An electron in a plane on a dipole of charges ±1 at a separation of 1.5: finding a lower bound with a short, complete proof

An electron moves in the xz plane around two fixed point charges on the z axis: A, of charge 1, at z = −0.75, and B, of charge −1, at z = 0.75. Its distances are a from A and b from B. E is the ground-state energy. In atomic units, without the constant Coulomb energy between A and B,
  H = −∇²/2 + V, with V = 1/b − 1/a.
A large variational calculation gives E ≈ −1.32176 (computed), and the continuum starts at 0. The task is to prove a lower bound without a basis set.

The configurations are |a − b| ≤ 1.5 ≤ a + b. Let c = (a² + b² − 2.25)/(2ab), the cosine of the angle between the directions to A and B. The lowest state is unique and has no nodes, so it is a function of a and b. With Δ = ∇²,
  |∇a|² = 1, |∇b|² = 1, ∇a·∇b = c, Δa = 1/a, Δb = 1/b.

The local energy of φ = exp(−S) is
  W = Hφ/φ = V + ΔS/2 − |∇S|²/2.
For any state ψ of this form, integration by parts gives ⟨ψ|H − W|ψ⟩ = ∫|∇ψ − ψ∇φ/φ|²/2 ≥ 0, so E ≥ inf W (Barta's inequality). Here S must be finite inside the region. It may have cusps, but no kink across a line, which would add a delta function to W. To be checked by hand, the proof must be short, so allow at most 30 terms in the numerator of W minus a constant, as one fraction in a and b. Limits are for ε → 0⁺. Proved bounds are rounded outwards.

A beam search adds simple terms to S one at a time, within that limit, with constants sized from the variational calculation. At each step it keeps up to three forms of S, judged by their gap to the computed E and the length of the numerator, and in all it tries about 80. The steps below retrace the start of the winning form, and show in hindsight that all but the last fall short of the final bound. Each new term is compared with others that are picked afterwards, from those that do clearly worse, or from the best few of those that are too long for the search.

Start with S = αa + βb, for which
  W = (α − 2)/(2a) + (β + 2)/(2b) − α²/2 − β²/2 − αβc.
A search over simple configurations finds a few that bound inf W from above.
  At a = ε, b = 1.5 + ε (at A), εW tends to C₁ = α/2 − 1, which must not be negative.
  At a = 1/ε, b = 1/ε + 1.5 (far away, on the axis, on the side of A), W tends to W₁ = −α²/2 − αβ − β²/2.
  At a = 0.25, b = 1.25 (between A and B, on the side of A), W is W₂ = −α²/2 + αβ − β²/2 + 2α + 2β/5 − 16/5.
So inf W ≤ W₁/2 + W₂/2 + 2C₁ = −α²/2 − β²/2 + 2α + β/5 − 18/5 = −79/50 − (α − 2)²/2 − (5β − 1)²/50. Whatever the coefficients, that is at most −1.58.

Some candidates for a term γf, with all the coefficients optimized (computed):
  f | terms in the numerator | best γ | inf W
  ln(2 + a + b) | 15 | 0.52 | −1.39
  (a − b)²/(1 + (a − b)²) | 66 | −0.084 | −1.66
  b²/(3 + b²) | 29 | 0.74 | −1.45
  ab/(2 + ab) | 32 | 0.37 | −1.56
Another candidate within the limit, a/(2 + b), does better at this step. But the winning form has f = ln(2 + a + b), for which Δf = 1/(a(2 + a + b)) + 1/(b(2 + a + b)) − 2(1 + c)/(2 + a + b)², so that S = αa + βb + γ ln(2 + a + b).
The winning form has one more term, ln(2.5 − a + b), which raises inf W to about −1.3263 (computed). But no short proof is found beyond this step, so stop here.
This step's optimum has α ≈ 1.86, β ≈ −0.207 and γ ≈ 0.520. To leave room to round the coefficients, aim for E ≥ −1.4.

Round the coefficients to fractions one at a time, optimizing the rest again. Repeat with larger denominators, and keep the shortest proof found. With S = 28a/15 − b/5 + ln(2 + a + b)/2,
  ∂S/∂a = 28/15 + 1/(2(2 + a + b)) = (127 + 56a + 56b)/(30(2 + a + b))
  ∂S/∂b = 1/(2(2 + a + b)) − 1/5 = −(−1 + 2a + 2b)/(10(2 + a + b))
  ΔS = 28/(15a) − 1/(5b) + 1/(2a(2 + a + b)) + 1/(2b(2 + a + b)) − (1 + c)/(2 + a + b)²
Multiply W + 1.4 by D = 7200ab(2 + a + b)², which is positive, one part at a time:
  D(V + 1.4) = 28800a − 28800b + 28800a² + 40320ab − 28800b² + 7200a³ + 47520a²b + 33120ab² − 7200b³ + 10080a³b + 20160a²b² + 10080ab³
  DΔS/2 = 4050 + 720a + 30480b − 2880a² + 24000ab + 26880b² − 720a³ + 5280a²b + 12720ab² + 6720b³
  D|∇S|²/2 = 4ab(127 + 56a + 56b)² − 3(127 + 56a + 56b)(−1 + 2a + 2b)(−9 + 4a² + 4b²) + 36ab(−1 + 2a + 2b)²
    = −3429 + 5346a + 5346b + 4548a² + 70600ab + 4548b² − 2376a³ + 54376a²b + 54376ab² − 2376b³ − 1344a⁴ + 10000a³b + 22688a²b² + 10000ab³ − 1344b⁴
  N = D(W + 1.4) = 7479 + 24174a − 3666b + 21372a² − 6280ab − 6468b² + 8856a³ − 1576a²b − 8536ab² + 1896b³ + 1344a⁴ + 80a³b − 2528a²b² + 80ab³ + 1344b⁴
W is lowest near a = 0.1, b = 1.4, so try simple squares, including some that are small there, along with factors that can't be negative in any configuration, and choose among them by linear programming:
  N = (100b + 83a² + 83b²)(5 + 4a − 4b)² + 5(112 + 120a + 79b + 60ab)(4 + 3a − 3b)² + (988 + 23b + 100a² + 100ab + 84b² + 20a²b + 16b³)(−1.5 + a + b) + 1 + 146a + b/2 + 7a² + 47ab + 36a³ + 19a²b + 70ab² + b³ + 16a⁴ + 16a³b + 196a²b² + 20ab³
In the final forms, every term is a product of squares and of factors that are nonnegative in the allowed ranges, so W ≥ −1.4 everywhere, and E ≥ −1.4.